Borromean windows of AABB and its parts, in barrier-ringed wells

Particles move in the three-dimensional continuum at zero total momentum, with H = Σkᵢpᵢ² + gΣxᵢⱼ v(rᵢⱼ), p = −i∇ and v(r) = −exp(−r²) + 0.3 exp(−(r/1.5)²). Here k = ħ²/2m is 1 for A and 1 for B, and x is 0 for AA, 1 for AB and 0.8 for BB. Like particles are bosons. For AAB, ABB and AABB, numbered as written, bound the critical g above which H has negative spectrum. Which can be bound while none of their parts is?

Bounds are rounded outwards (lower ones down, upper ones up), which can only narrow a proved window. The table's ratios come from the printed bounds, and are also rounded outwards.

Counting nodes at zero energy shows that p² + gv first binds at g₀ ∈ [6.4118, 6.4119]. So a pair binds at g₀(kᵢ + kⱼ)/x, which is in [12.823, 12.824] for AB and [16.029, 16.030] for BB.
If the kinetic energy T is at least Σaᵢⱼpᵢⱼ², with each pᵢⱼ conjugate to rᵢⱼ, then H ≥ 0 for g ≤ g₀ min(a/x). The naive shares (kᵢ + kⱼ)/(number of bodies − 1) drop each pair's overall motion, and Hall and Post's (kᵢ + kⱼ)(mᵢ + mⱼ)/Σm do not. Better still, take a simplex with squared edges Dᵢⱼ, put (Dⱼₗ − Dᵢₗ)/2Dᵢⱼ of each spectator's pₗ into pᵢⱼ, match T whenever pᵢ = −pⱼ and the rest vanish, and tune D until a is nearly proportional to x. Shares and their equations are exact rationals, used unrounded, and decimals of a/x are rounded down. In the other direction, a trial state has negative energy above g = ⟨T⟩/⟨−Σxv⟩.

AAB. For AB, the naive a/x = 1 gives 6.411, and Hall and Post's 4/3 gives 8.549. Edges D₁₂ = 38 and D₁₃ = 26 give p₁₂ = (p₁ − p₂)/2 and p₁₃ = (p₁ − p₃)/2 − (3/13)p₂. Matching needs
a₁₂ + (361/338) a₁₃ = 2
(1/4) a₁₂ + (725/676) a₁₃ = 2
so T = (4/363) p₁₂² + (676/363) (p₁₃² + p₂₃²). Now a/x ≥ 1.862, and nothing binds up to 11.938.

ABB. For AB and BB, the naive a/x = (1, 5/4) gives 6.411, and Hall and Post's (4/3, 5/3) gives 8.549. Edges D₁₂ = 21 and D₂₃ = 23 give p₁₂ = (p₁ − p₂)/2 + (1/21)p₃ and p₂₃ = (p₂ − p₃)/2. Matching needs
1.2046 a₁₂ + (1/4) a₂₃ ≈ 2
0.5998 a₁₂ + a₂₃ ≈ 2
so T ≈ 1.422 (p₁₂² + p₁₃²) + 1.147 p₂₃². Now a/x ≥ (1.422, 1.433), and nothing binds up to 9.117.

AABB. For AB and BB, the naive a/x = (2/3, 5/6) gives 4.274, and Hall and Post's (1, 5/4) gives 6.411. Edges D₁₂ = 60, D₁₃ = 47 and D₃₄ = 43 give p₁₂ = (p₁ − p₂)/2, p₁₃ = (p₁ − p₃)/2 − (13/94)p₂ − (2/47)p₄ and p₃₄ = (p₃ − p₄)/2. Matching needs
a₁₂ + 1.6297 a₁₃ ≈ 2
(1/4) a₁₂ + 1.4344 a₁₃ + (1/4) a₃₄ ≈ 2
0.8370 a₁₃ + a₃₄ ≈ 2
so T ≈ 0.006920 p₁₂² + 1.223 (p₁₃² + p₁₄² + p₂₃² + p₂₄²) + 0.9763 p₃₄². Now a/x ≥ (1.222, 1.220), and nothing binds up to 7.822.

Sums of correlated Gaussians (their number and time in brackets) give upper bounds. The last column is the critical g relative to the g at which one of the cluster's pairs first binds, so it is at most 1.
cluster | critical g ≥ | ≤, small basis | ≤, large basis | ratio
AAB | 11.938 | 12.716 (8, 0.1 s) | 12.672 (32, 1 s) | [0.930, 0.989]
ABB | 9.117 | 10.481 (8, 0.2 s) | 10.468 (32, 1.3 s) | [0.710, 0.817]
AABB | 7.822 | 9.221 (10, 0.3 s) | 9.215 (48, 8.7 s) | [0.609, 0.719]
AAB is bound with no bound part for 12.672 < g ≤ 12.823. ABB is bound with no bound part for 10.468 < g ≤ 12.823. AABB has negative spectrum before any pair does, but ABB is only excluded up to 9.117, so which of them binds first is undecided.